From DQG towards DQG+T1+T2, one inequality at a time: H₂PO, (5e, 4o)

The model geometry is Cs, with these bond lengths in Å: P–O 1.52; each P–H 1.43. Angles: H1–P–H2 101°, H1–P–O 114°. H is the Coulomb Hamiltonian of 5 electrons in the 4 natural orbitals of a ²A′ CASSCF/cc-pVDZ solution, with 10 inner orbitals (7 a′, 3 a″) kept full. This finite model is defined by its integrals in double precision, and its lower bounds say nothing about the continuum.

Orbitals (Cs labels; main atomic weights):
1 (a′): π(P–O); O 2p 49%, P 3p 41%
2 (a′): σ(P–O); O 2p 69%, P 3p 21%
3 (a′): π*(P–O); O 2p 46%, P 3p 37%
4 (a′): σ*(P–O); P 3p 40%, O 2p 21%, non-valence 12%

The determinant Φ with occupations |2210⟩ and unpaired spins up lies at −416.7050 hartree. E is H's lowest doublet eigenvalue, in millihartree (mEh) from there, and −E will be called the correlation energy. Starting from the DQG lower bound, how much does each short violated inequality of type T1 or T2 buy?

Energy bounds are rounded outwards (lower ones down, upper ones up). The gaps and percentages that follow come from the printed numbers, and are rounded up where marked ≤.

⟨H⟩ is linear in the one- and two-electron density matrices (the moments), so its minimum under conditions that every state obeys is a lower bound, here certified in interval arithmetic. The minimizing moments are called the optimum. With annihilators a, occupations n = a†a and their total N, ⟨B†B⟩ ≥ 0 for any linear combination B of monomials aa (D), a†a† (Q) or a†a (G). For aaa (T1) or a†aa (T2), the three-electron terms cancel in ⟨B†B + BB†⟩ ≥ 0. With S_z = S = 1/2, the sum rules are ⟨X(N↑ − 3)⟩ = ⟨X(N↓ − 2)⟩ = ⟨XS₊⟩ = 0 for X = 1 or a†a.

Full CI (20 ²A′ functions) gives a state Ψ with the leading weights |2210⟩ 0.979, |1121⟩ 0.013, |2012⟩ 0.0069, |1211⟩ 0.00066, |0212⟩ 0.00030 and occupations 1.986, 1.973, 1.013, 0.028. Ψ proves E ≤ −33.2496 and is numerically exact, so a lower bound's gap to that is its own slack. DQG gives E ≥ −33.744, a gap of 1.5% of the correlation energy, and DQG+T1+T2 gives E ≥ −33.2498 (≤ 0.00061%, in 0.5 s). Each step below finds a few monomials that expose a violation in the last optimum, imposes the condition on all their combinations (a small block of its matrix), and minimizes again. Progress is given as a share of the way from DQG to DQG+T1+T2. Moments are uncertified, and those of the DQG optimum include the occupations 1.985, 1.972, 1.014, 0.030.

Step 1. The optimum violates T1 on orbitals 1 [π(P–O)], 2 [σ(P–O)], 3 [π*(P–O)] and 4 [σ*(P–O)]. Take B₁ = a₂↓a₂↑a₁↓, B₂ = a₃↑a₂↓a₁↓ and B₃ = a₄↑a₃↓a₂↓ (braces are anticommutators).
rounded mean of | Ψ | DQG
{B₁†, B₁} = n₁↓n₂↑n₂↓ + (1−n₁↓)(1−n₂↑)(1−n₂↓) = 1 − n₁↓ − n₂↑ − n₂↓ + n₁↓n₂↑ + n₁↓n₂↓ + n₂↑n₂↓ | 0.97904 | 0.97843
{B₂†, B₂} = n₁↓n₂↓n₃↑ + (1−n₁↓)(1−n₂↓)(1−n₃↑) | 0.97902 | 0.97821
{B₃†, B₃} = n₂↓n₃↓n₄↑ + (1−n₂↓)(1−n₃↓)(1−n₄↑) | 0.00776 | 0.00800
{B₁†, B₂} = −[n₁↓n₂↓ − (1−n₁↓)(1−n₂↓)]a†₂↑a₃↑ = (1 − n₁↓ − n₂↓)a†₂↑a₃↑ | 0.00000 | −0.00004
{B₁†, B₃} = [n₂↓ + (1−n₂↓)]a†₁↓a†₂↑a₄↑a₃↓ = a†₁↓a†₂↑a₄↑a₃↓ | 0.08447 | 0.08716
{B₂†, B₃} = −[n₂↓ + (1−n₂↓)]a†₁↓a†₃↑a₄↑a₃↓ = −a†₁↓a†₃↑a₄↑a₃↓ | −0.02076 | −0.02056
For B = 3B₁ − B₂ − 34B₃, the last column gives ⟨B†B + BB†⟩ = 9×0.97843 + 0.97821 + 1156×0.00800 + 6×0.00004 − 204×0.08716 − 68×0.02056 = −0.14640, against 0.11738 in Ψ. Then E ≥ −33.718, up by 0.026, and 5.3% of the way.

Step 2. The optimum violates T1 on orbitals 1 [π(P–O)], 2 [σ(P–O)], 3 [π*(P–O)] and 4 [σ*(P–O)]. Take B₁ = a₂↓a₂↑a₁↓ and B₂ = a₄↓a₃↓a₂↑.
rounded mean of | Ψ | after step 1
{B₁†, B₁} = n₁↓n₂↑n₂↓ + (1−n₁↓)(1−n₂↑)(1−n₂↓) = 1 − n₁↓ − n₂↑ − n₂↓ + n₁↓n₂↑ + n₁↓n₂↓ + n₂↑n₂↓ | 0.9790 | 0.9785
{B₂†, B₂} = n₂↑n₃↓n₄↓ + (1−n₂↑)(1−n₃↓)(1−n₄↓) | 0.0055 | 0.0056
{B₁†, B₂} = −[n₂↑ + (1−n₂↑)]a†₁↓a†₂↓a₄↓a₃↓ = −a†₁↓a†₂↓a₄↓a₃↓ | −0.0736 | −0.0761
For B = B₁ + 12B₂, the last column gives ⟨B†B + BB†⟩ = 0.9785 + 144×0.0056 − 24×0.0761 = −0.0415, against 0.0046 in Ψ. Then E ≥ −33.662, up by 0.056, and 17% of the way.

Step 3. The optimum violates T1 on orbitals 1 [π(P–O)], 2 [σ(P–O)] and 4 [σ*(P–O)]. Take B₁ = a₂↓a₂↑a₁↓ and B₂ = a₄↓a₄↑a₁↓.
rounded mean of | Ψ | after step 2
{B₁†, B₁} = n₁↓n₂↑n₂↓ + (1−n₁↓)(1−n₂↑)(1−n₂↓) = 1 − n₁↓ − n₂↑ − n₂↓ + n₁↓n₂↑ + n₁↓n₂↓ + n₂↑n₂↓ | 0.9790 | 0.9788
{B₂†, B₂} = n₁↓n₄↑n₄↓ + (1−n₁↓)(1−n₄↑)(1−n₄↓) | 0.0070 | 0.0069
{B₁†, B₂} = [n₁↓ + (1−n₁↓)]a†₂↑a†₂↓a₄↓a₄↑ = a†₂↑a†₂↓a₄↓a₄↑ | −0.0823 | −0.0839
In the last column the cross term's size exceeds the Cauchy–Schwarz limit √(0.9788×0.0069) = 0.0822. For B = B₁ + 11B₂, ⟨B†B + BB†⟩ = 0.9788 + 121×0.0069 − 22×0.0839 = −0.0321, against 0.0154 in Ψ. Then E ≥ −33.634, up by 0.028, and 22% of the way.

Step 4. The optimum violates T1 on orbitals 1 [π(P–O)], 2 [σ(P–O)], 3 [π*(P–O)] and 4 [σ*(P–O)]. Take B₁ = a₂↓a₂↑a₁↓, B₂ = a₄↓a₄↑a₁↓ and B₃ = a₄↓a₃↓a₂↑.
rounded mean of | Ψ | after step 3
{B₁†, B₁} = n₁↓n₂↑n₂↓ + (1−n₁↓)(1−n₂↑)(1−n₂↓) = 1 − n₁↓ − n₂↑ − n₂↓ + n₁↓n₂↑ + n₁↓n₂↓ + n₂↑n₂↓ | 0.97904 | 0.97866
{B₂†, B₂} = n₁↓n₄↑n₄↓ + (1−n₁↓)(1−n₄↑)(1−n₄↓) | 0.00703 | 0.00719
{B₃†, B₃} = n₂↑n₃↓n₄↓ + (1−n₂↑)(1−n₃↓)(1−n₄↓) | 0.00555 | 0.00573
{B₁†, B₂} = [n₁↓ + (1−n₁↓)]a†₂↑a†₂↓a₄↓a₄↑ = a†₂↑a†₂↓a₄↓a₄↑ | −0.08232 | −0.08386
{B₁†, B₃} = −[n₂↑ + (1−n₂↑)]a†₁↓a†₂↓a₄↓a₃↓ = −a†₁↓a†₂↓a₄↓a₃↓ | −0.07364 | −0.07487
{B₂†, B₃} = [n₄↓ + (1−n₄↓)]a†₁↓a†₄↑a₃↓a₂↑ = a†₁↓a†₄↑a₃↓a₂↑ | 0.00619 | 0.00613
For B = B₁ + 6B₂ + 6B₃, the last column gives ⟨B†B + BB†⟩ = 0.97866 + 36×0.00719 + 36×0.00573 − 12×0.08386 − 12×0.07487 + 72×0.00613 = −0.01962, against 0.00608 in Ψ. Then E ≥ −33.583, up by 0.051, and 33% of the way.

Step 5. The optimum violates T1 on orbitals 1 [π(P–O)], 2 [σ(P–O)], 3 [π*(P–O)] and 4 [σ*(P–O)]. Take B₁ = a₂↓a₂↑a₁↓, B₂ = a₃↑a₂↓a₁↓, B₃ = a₄↑a₃↓a₂↓ and B₄ = a₄↓a₄↑a₁↓.
rounded mean of | Ψ | after step 4
{B₁†, B₁} = n₁↓n₂↑n₂↓ + (1−n₁↓)(1−n₂↑)(1−n₂↓) = 1 − n₁↓ − n₂↑ − n₂↓ + n₁↓n₂↑ + n₁↓n₂↓ + n₂↑n₂↓ | 0.97904 | 0.97861
{B₂†, B₂} = n₁↓n₂↓n₃↑ + (1−n₁↓)(1−n₂↓)(1−n₃↑) | 0.97902 | 0.97837
{B₃†, B₃} = n₂↓n₃↓n₄↑ + (1−n₂↓)(1−n₃↓)(1−n₄↑) | 0.00776 | 0.00795
{B₄†, B₄} = n₁↓n₄↑n₄↓ + (1−n₁↓)(1−n₄↑)(1−n₄↓) | 0.00703 | 0.00733
{B₁†, B₂} = −[n₁↓n₂↓ − (1−n₁↓)(1−n₂↓)]a†₂↑a₃↑ = (1 − n₁↓ − n₂↓)a†₂↑a₃↑ | 0.00000 | −0.00007
{B₁†, B₃} = [n₂↓ + (1−n₂↓)]a†₁↓a†₂↑a₄↑a₃↓ = a†₁↓a†₂↑a₄↑a₃↓ | 0.08447 | 0.08580
{B₁†, B₄} = [n₁↓ + (1−n₁↓)]a†₂↑a†₂↓a₄↓a₄↑ = a†₂↑a†₂↓a₄↓a₄↑ | −0.08232 | −0.08378
{B₂†, B₃} = −[n₂↓ + (1−n₂↓)]a†₁↓a†₃↑a₄↑a₃↓ = −a†₁↓a†₃↑a₄↑a₃↓ | −0.02076 | −0.02055
{B₂†, B₄} = [n₁↓ + (1−n₁↓)]a†₂↓a†₃↑a₄↓a₄↑ = a†₂↓a†₃↑a₄↓a₄↑ | 0.01008 | 0.01081
{B₃†, B₄} = −[n₄↑ + (1−n₄↑)]a†₂↓a†₃↓a₄↓a₁↓ = −a†₂↓a†₃↓a₄↓a₁↓ | −0.00732 | −0.00707
For B = 4B₁ − B₂ − 22B₃ + 21B₄, the last column gives ⟨B†B + BB†⟩ = 16×0.97861 + 0.97837 + 484×0.00795 + 441×0.00733 + 8×0.00007 − 176×0.08580 − 168×0.08378 − 44×0.02055 − 42×0.01081 + 924×0.00707 = −0.28436, against 0.23013 in Ψ. Then E ≥ −33.488, up by 0.095, and 52% of the way.

Step 6. The optimum violates T1 on orbitals 1 [π(P–O)], 2 [σ(P–O)] and 4 [σ*(P–O)]. Take B₁ = a₄↓a₄↑a₂↓ and B₂ = a₄↓a₂↓a₁↑.
rounded mean of | Ψ | after step 5
{B₁†, B₁} = n₂↓n₄↑n₄↓ + (1−n₂↓)(1−n₄↑)(1−n₄↓) = 1 − n₂↓ − n₄↑ − n₄↓ + n₂↓n₄↑ + n₂↓n₄↓ + n₄↑n₄↓ | 0.00032 | 0.00026
{B₂†, B₂} = n₁↑n₂↓n₄↓ + (1−n₁↑)(1−n₂↓)(1−n₄↓) | 0.00024 | 0.00004
{B₁†, B₂} = −[n₂↓n₄↓ − (1−n₂↓)(1−n₄↓)]a†₄↑a₁↑ = (1 − n₂↓ − n₄↓)a†₄↑a₁↑ | 0.00022 | 0.00024
In the last column the cross term's size exceeds the Cauchy–Schwarz limit √(0.00026×0.00004) = 0.00010. For B = B₁ − B₂, ⟨B†B + BB†⟩ = 0.00026 + 0.00004 − 2×0.00024 = −0.00018, against 0.00012 in Ψ. Then E ≥ −33.471, up by 0.017, and 55% of the way.

Step 7. The optimum violates T1 on orbitals 1 [π(P–O)], 2 [σ(P–O)], 3 [π*(P–O)] and 4 [σ*(P–O)]. Take B₁ = a₄↓a₄↑a₃↓, B₂ = a₄↓a₂↑a₁↓ and B₃ = a₄↑a₂↓a₁↓.
rounded mean of | Ψ | after step 6
{B₁†, B₁} = n₃↓n₄↑n₄↓ + (1−n₃↓)(1−n₄↑)(1−n₄↓) = 1 − n₃↓ − n₄↑ − n₄↓ + n₃↓n₄↑ + n₃↓n₄↓ + n₄↑n₄↓ | 0.97893 | 0.97868
{B₂†, B₂} = n₁↓n₂↑n₄↓ + (1−n₁↓)(1−n₂↑)(1−n₄↓) | 0.00742 | 0.00747
{B₃†, B₃} = n₁↓n₂↓n₄↑ + (1−n₁↓)(1−n₂↓)(1−n₄↑) | 0.00565 | 0.00569
{B₁†, B₂} = [n₄↓ + (1−n₄↓)]a†₃↓a†₄↑a₂↑a₁↓ = a†₃↓a†₄↑a₂↑a₁↓ | 0.08447 | 0.08538
{B₁†, B₃} = −[n₄↑ + (1−n₄↑)]a†₃↓a†₄↓a₂↓a₁↓ = −a†₃↓a†₄↓a₂↓a₁↓ | −0.07364 | −0.07367
{B₂†, B₃} = [n₁↓ + (1−n₁↓)]a†₂↑a†₄↓a₄↑a₂↓ = a†₂↑a†₄↓a₄↑a₂↓ | −0.00634 | −0.00618
For B = B₁ − 7B₂ + 5B₃, the last column gives ⟨B†B + BB†⟩ = 0.97868 + 49×0.00747 + 25×0.00569 − 14×0.08538 − 10×0.07367 + 70×0.00618 = −0.01246, against 0.00858 in Ψ. Then E ≥ −33.440, up by 0.031, and 62% of the way.

Step 8. The optimum violates T1 on orbitals 1 [π(P–O)], 2 [σ(P–O)] and 4 [σ*(P–O)]. Take B₁ = a₄↑a₂↓a₁↓ and B₂ = a₄↓a₂↓a₁↑.
rounded mean of | Ψ | after step 7
{B₁†, B₁} = n₁↓n₂↓n₄↑ + (1−n₁↓)(1−n₂↓)(1−n₄↑) = 1 − n₁↓ − n₂↓ − n₄↑ + n₁↓n₂↓ + n₁↓n₄↑ + n₂↓n₄↑ | 0.00565 | 0.00573
{B₂†, B₂} = n₁↑n₂↓n₄↓ + (1−n₁↑)(1−n₂↓)(1−n₄↓) | 0.00024 | 0.00009
{B₁†, B₂} = [n₂↓ + (1−n₂↓)]a†₁↓a†₄↑a₄↓a₁↑ = a†₁↓a†₄↑a₄↓a₁↑ | 0.00093 | 0.00101
In the last column the cross term's size exceeds the Cauchy–Schwarz limit √(0.00573×0.00009) = 0.00072. For B = B₁ − 4B₂, ⟨B†B + BB†⟩ = 0.00573 + 16×0.00009 − 8×0.00101 = −0.00091, against 0.00205 in Ψ. Then E ≥ −33.429, up by 0.011, and 64% of the way.

Some later steps, taken in the same way:
step | type | the block's lowest eigenvalue | E ≥ | of the way | gap over −E
10 | T1 | −0.00010 | −33.419 | 66% | 0.51%
15 | T1 | −0.000022 | −33.288 | 92% | 0.12%
20 | T1 | −0.000018 | −33.274 | 95% | 0.073%
30 | T1 | −0.000004 | −33.266 | 97% | 0.049%
31 | T1 | −0.000002 | −33.266 | 97% | 0.049%

At step 10, withdrawing the block of step 1, 2, 3, 4, 5, 6, 7 or 8 would cost under 0.001, under 0.001, under 0.001, 0.069, 0.055, 0.010, 0.032 or 0.009 mEh. After step 31 the search finds nothing more to add. After step 31, the whole matrices still have an eigenvalue of −0.00011 in T1 and −0.00012 in T2.